Bounds on the magnetization curve of the spin-1 Heisenberg antiferromagnet on the anisotropic J₁–J₂ square lattice, J = (1, 1/4, 1/2)

Spins 1 sit on the infinite anisotropic J₁–J₂ square lattice (chains coupled by rungs and diagonals). Its 2D cell has one site (A), and A(1,0) is A shifted by (1,0) cells. Each cell's four bonds form three symmetry classes:
class 1, J₁ = 1: A–A(1,0) (making chains)
class 2, J₂ = 1/4: A–A(0,1) (making chains)
class 3, J₃ = 1/2: A–A(1,1), A–A(1,−1) (second neighbours, making separate nets)
H = Σ J Sᵢ·Sⱼ − h Σ Sᶻᵢ counts each bond once, with ħ = 1. Bound the ground-state energy per site e at every h ≥ 0, and the field h* at which all spins become polarized.

Decimal bounds and ranges are rounded outwards (lower ends down, upper ends up). Gaps come from the rounded bounds.

Let c₁, c₂, c₃ be the mean of ⟨S·S⟩ over each class, and m that of ⟨Sᶻ⟩. Then e = c₁ + (1/4)c₂ + c₃ − hm. A piece with total spin T has Tᶻ ≤ T, so any rising line under its levels, plotted against T, is an operator inequality in Tᶻ. Averaged over the piece's symmetry copies, it holds for these means in any state. S₁, S₂, … are a piece's spins as listed, and a sum of spins shares its letter with its quantum number.

The bond A–A(1,0) has levels −2, −1, 1 at T = 0, 1, 2, so c₁ ≥ max[−2, 2m − 2, 4m − 3].
The bond A–A(0,1) likewise gives c₂ ≥ max[−2, 2m − 2, 4m − 3].
The bond A–A(1,1) likewise gives c₃ ≥ max[−2, 2m − 2, 4m − 3].
(a) On the tetrahedron {A, A(−1,0), A(0,1), A(−1,1)}, T = S₁+S₂+S₃+S₄ gives S₁·S₂ + S₁·S₃ + S₁·S₄ + S₂·S₃ + S₂·S₄ + S₃·S₄ = (1/2)T(T+1) − 4. Its lowest level for each T is −4, −3, −1, 2, 6 at T = 0, 1, 2, 3, 4, and Tᶻ averages to 4m. So
  2c₁ + 2c₂ + 2c₃ ≥ max[−4, 4m − 4, 8m − 5, 12m − 7, 16m − 10].
(b) On the 5-site piece {A, A(−1,0), A(1,1), A(1,0), A(1,−1)}, K = S₄+S₅, L = S₂+S₃+K and T = S₁+L give 2S₁·L + S₄·S₅ = T(T+1) − L(L+1) + (1/2)K(K+1) − 4. Its lowest level for each T is −6, −8, −9, −9, −1, 9 at T = 0, 1, 2, 3, 4, 5, and Tᶻ averages to 5m. So
  4c₁ + c₂ + 4c₃ ≥ max[−9, 40m − 33, 50m − 41].

Minimizing e under these, with c₁ ≤ 1, c₂ ≤ 1, c₃ ≤ 1 and |m| ≤ 1, gives a broken line:
h | optimal c₁, c₂, c₃ | optimal m | e ≥
0 to 4 | −1, 1, −3/2 | 1/4 | −9/4 − (1/4)h
4 to 6 | −1/2, 1, −1 | 1/2 | −5/4 − (1/2)h
6 to 8 | 0, 1, 0 | 3/4 | 1/4 − (3/4)h
above 8 | 1, 1, 1 | 1 | 9/4 − h
As e is concave in h, and its slope is at least −1, only the corners need proof, each by a positive combination of the inequalities:
  h = 0: e = (1/4)(4c₁ + c₂ + 4c₃) ≥ −9/4
  h = 4: e = (3/4)(−c₂) + (c₁ + c₂ + c₃ − 4m) ≥ −3/4 − 5/2 = −13/4
  h = 6: e = (3/4)(−c₂) + (c₁ + c₂ + c₃ − 6m) ≥ −3/4 − 7/2 = −17/4
  h = 8: e = (3/4)(c₁ − 4m) + (3/4)(c₃ − 4m) + (1/4)(c₁ + c₂ + c₃ − 8m) ≥ −9/4 − 9/4 − 5/4 = −23/4

Trial states give upper bounds. In the cone state the spins have an azimuth advancing by 180° and 0° per cell along the axes, and one polar angle θ. So e ≤ −(7/4) sin²θ + (9/4) cos²θ − h cos θ, which is least at cos θ = (1/8)h, up to 1.
State 1 has all spins up: c₁ = 1, c₂ = 1, c₃ = 1 and m = 1, so e ≤ 9/4 − h.

The pieces are added one at a time below. Gaps are relative to 1.750, the size of the trial energy at h = 0. The last column is what the inequalities allow once e is at most the trial energy, before that is rounded.
h | e ≥ from bonds | with (a) | with (b) | e ≤ | gap | m over its saturated value
0 | −4.500 | −2.750 | −2.250 | −1.750 (cone) | 29% | ≤ 0.38
2 | −4.500 | −2.750 | −2.750 | −2.000 (cone) | 43% | ≤ 0.57
4 | −4.500 | −3.250 | −3.250 | −2.750 (cone) | 29% | 0.12 to 0.75
6 | −5.250 | −4.250 | −4.250 | −4.000 (cone) | 14% | 0.37 to 0.88

Above h = 8 the lower bound equals the polarized state's energy, so h* ≤ 8. The cone is lower than that state up to h = 8. So h* = 8 exactly.